How much frustration a ferromagnet on the J₁–J₂–J₃ simple cubic lattice survives, J = (−1, J₂, −1)

Spins 1/2 sit on the infinite J₁–J₂–J₃ simple cubic lattice. Its 3D cell has one site (A), and A(1,0,0) is A shifted by (1,0,0) cells. Each cell's 13 bonds form three symmetry classes:
class 1, J₁ = −1: A–A(1,0,0), A–A(0,1,0), A–A(0,0,1) (first neighbours, making a connected net)
class 2, J₂ > 0: A–A(1,1,0), A–A(1,−1,0), A–A(1,0,1), A–A(1,0,−1), A–A(0,1,1), A–A(0,1,−1) (second neighbours, making separate nets)
class 3, J₃ = −1: A–A(1,1,1), A–A(1,1,−1), A–A(1,−1,1), A–A(1,−1,−1) (third neighbours, making separate nets)
H = Σ J Sᵢ·Sⱼ counts each bond once, with ħ = 1. Bound J₂*, the largest J₂ at which the fully polarized state is a ground state.

Bounds are rounded outwards (lower ones down, upper ones up). Gaps and percentages come from the printed bounds.

Let p₁, p₂, p₃ average the singlet projector Π = 1/4 − S·S by class. A cell's energy exceeds the polarized state's by 3p₁ − 6J₂p₂ + 4p₃. Three spins obey aΠ₁₂ + bΠ₂₃ ≥ Π₁₃/(1/a + 1/b) for a, b > 0, like conductances in series. The path A–A(1,1,1)–A(1,1,0) spans a class-2 bond. Sharing each ferromagnetic coupling among that path's symmetry copies gives 1/2 to its one class-1 bond and 2/3 to its one class-3 bond. So J₂* ≥ 1/(2 + 3/2) = 2/7.

To test a magnon, tilt the spins by small angles proportional to u = 1 on A, changing sign with each step along the second or third axis. A bond's Π is then proportional to (Δu)², and by class Σ(Δu)² is 2 × 2² = 8, 4 × 2² = 16 and 0. So J₂* ≤ 8/16 = 1/2 = 0.5.

Each of these optimized states lies below the polarized one for J₂ over its entry, by interval arithmetic.
state | J₂* ≤
two unentangled spins, repeated by (1,0,0) (0,1,1) (0,1,−1), with p₂ = 0.33 | 0.501
one 16-site cluster, repeated by (2,−2,0) (1,1,2) (1,1,−2), with p₂ = 0.34 | 0.485
one 16-site cluster joined by four 4-site gates, repeated by (2,−2,0) (1,1,2) (1,1,−2), with p₂ = 0.34 | 0.482
A search for compact bound states of two, three or four magnons found none that beats one magnon.

Spread the coefficients of 3p₁ − 6J₂p₂ + 4p₃ over a cluster to make an operator W, perhaps with added terms whose weights cancel over equivalent places. If W ≥ 0, then summing its symmetry copies shows that no state lies below the polarized one, so J₂* ≥ J₂. Here are six of 50 clusters tried with tuned weights, each the best trade-off of bound and simplicity in its size range, except V, picked as a weaker contrast:
I, a 5-site simplex: A, A(1,0,0), A(0,0,−1), A(1,1,0), A(0,1,−1)
II, an 8-site simplex: A, A(1,0,0), A(0,−1,0), A(0,0,−1), A(1,−1,0), A(1,0,−1), A(0,−1,−1), A(1,−1,−1)
III, a 7-site simplex with four of its 56 neighbours: A, A(1,0,0), A(0,−1,0), A(0,0,−1), A(1,−1,0), A(1,0,−1), A(0,−1,−1), A(1,−1,−1), A(−1,0,0), A(−1,−1,0), A(−1,0,−1)
IV, a tetrahedron with eight of its 44 neighbours: A, A(1,0,0), A(0,0,−1), A(1,0,−1), A(0,1,0), A(0,−1,0), A(1,1,0), A(1,−1,0), A(0,1,−1), A(0,−1,−1), A(1,1,−1), A(1,−1,−1)
V, a class-2 square with nine of its 59 neighbours: A, A(1,1,0), A(2,0,0), A(1,−1,0), A(1,0,0), A(0,0,1), A(0,0,−1), A(2,0,1), A(2,0,−1), A(1,1,1), A(1,1,−1), A(1,−1,1), A(1,−1,−1)
VI, a tetrahedron with eleven of its 44 neighbours: A, A(1,0,0), A(0,0,−1), A(1,0,−1), A(−1,0,−2), A(0,1,−1), A(0,−1,−1), A(−1,0,−1), A(0,0,−2), A(0,1,0), A(0,−1,0), A(1,1,−1), A(1,−1,−1), A(1,1,0), A(1,−1,0)
The table has the best J₂ at which a search by Newton's method certified each, to 0.001, with the number of free weights in brackets.
cluster | sites | equal weights | tuned weights | added pair terms | added four-site terms | gap relative to 0.482 | seconds
I | 5 | 0.386 | 0.390 (3) | none free | 0.392 (4) | 19% | 0.2
II | 8 | 0.424 | none free | none free | none free | 12% | 0.6
III | 11 | 0.359 | 0.443 (24) | 0.443 (28) | not run | 8.1% | 10
IV | 12 | 0.372 | 0.444 (4) | none free | not run | 7.9% | 2
V | 13 | 0.357 | 0.413 (3) | 0.416 (5) | not run | 14% | 3
VI | 15 | 0.417 | 0.447 (23) | 0.451 (33) | not run | 6.4% | 86

At J₂ = 0.44, number the sites of IV from 1 to 12 and share out these weights evenly:
Π, class 1, total 3: 1.1 over 1–2, 1–3, 2–4, 3–4; 0.8 over 1–5, 1–6, 2–7, 2–8, 3–9, 3–10, 4–11, 4–12; 1.1 over 5–7, 5–9, 6–8, 6–10, 7–11, 8–12, 9–11, 10–12
Π, class 2, total −2.64: −0.4 over 1–4, 2–3; −1.9 over 1–7, 1–8, 1–9, 1–10, 2–5, 2–6, 2–11, 2–12, 3–5, 3–6, 3–11, 3–12, 4–7, 4–8, 4–9, 4–10; −0.34 over 5–11, 6–12, 7–9, 8–10
Π, class 3, total 4: 4 over 1–11, 1–12, 2–9, 2–10, 3–7, 3–8, 4–5, 4–6
Interval Cholesky factorization proves W ≥ 0.0039 outside the polarized multiplet, where it vanishes, so J₂* ≥ 0.44. The table's 0.444 comes from a separate certificate at that J₂, with the weights tuned to seven decimals.

The best lower bound is the table's entry for VI with added pair terms, whose certificate isn't printed. So 0.451 ≤ J₂* ≤ 0.482. Cluster VI closes 84% of the distance from 2/7 to 0.482. The softest single magnon found would put the threshold at 0.500, which the state of one 16-site cluster joined by four 4-site gates proves too high by at least 0.018.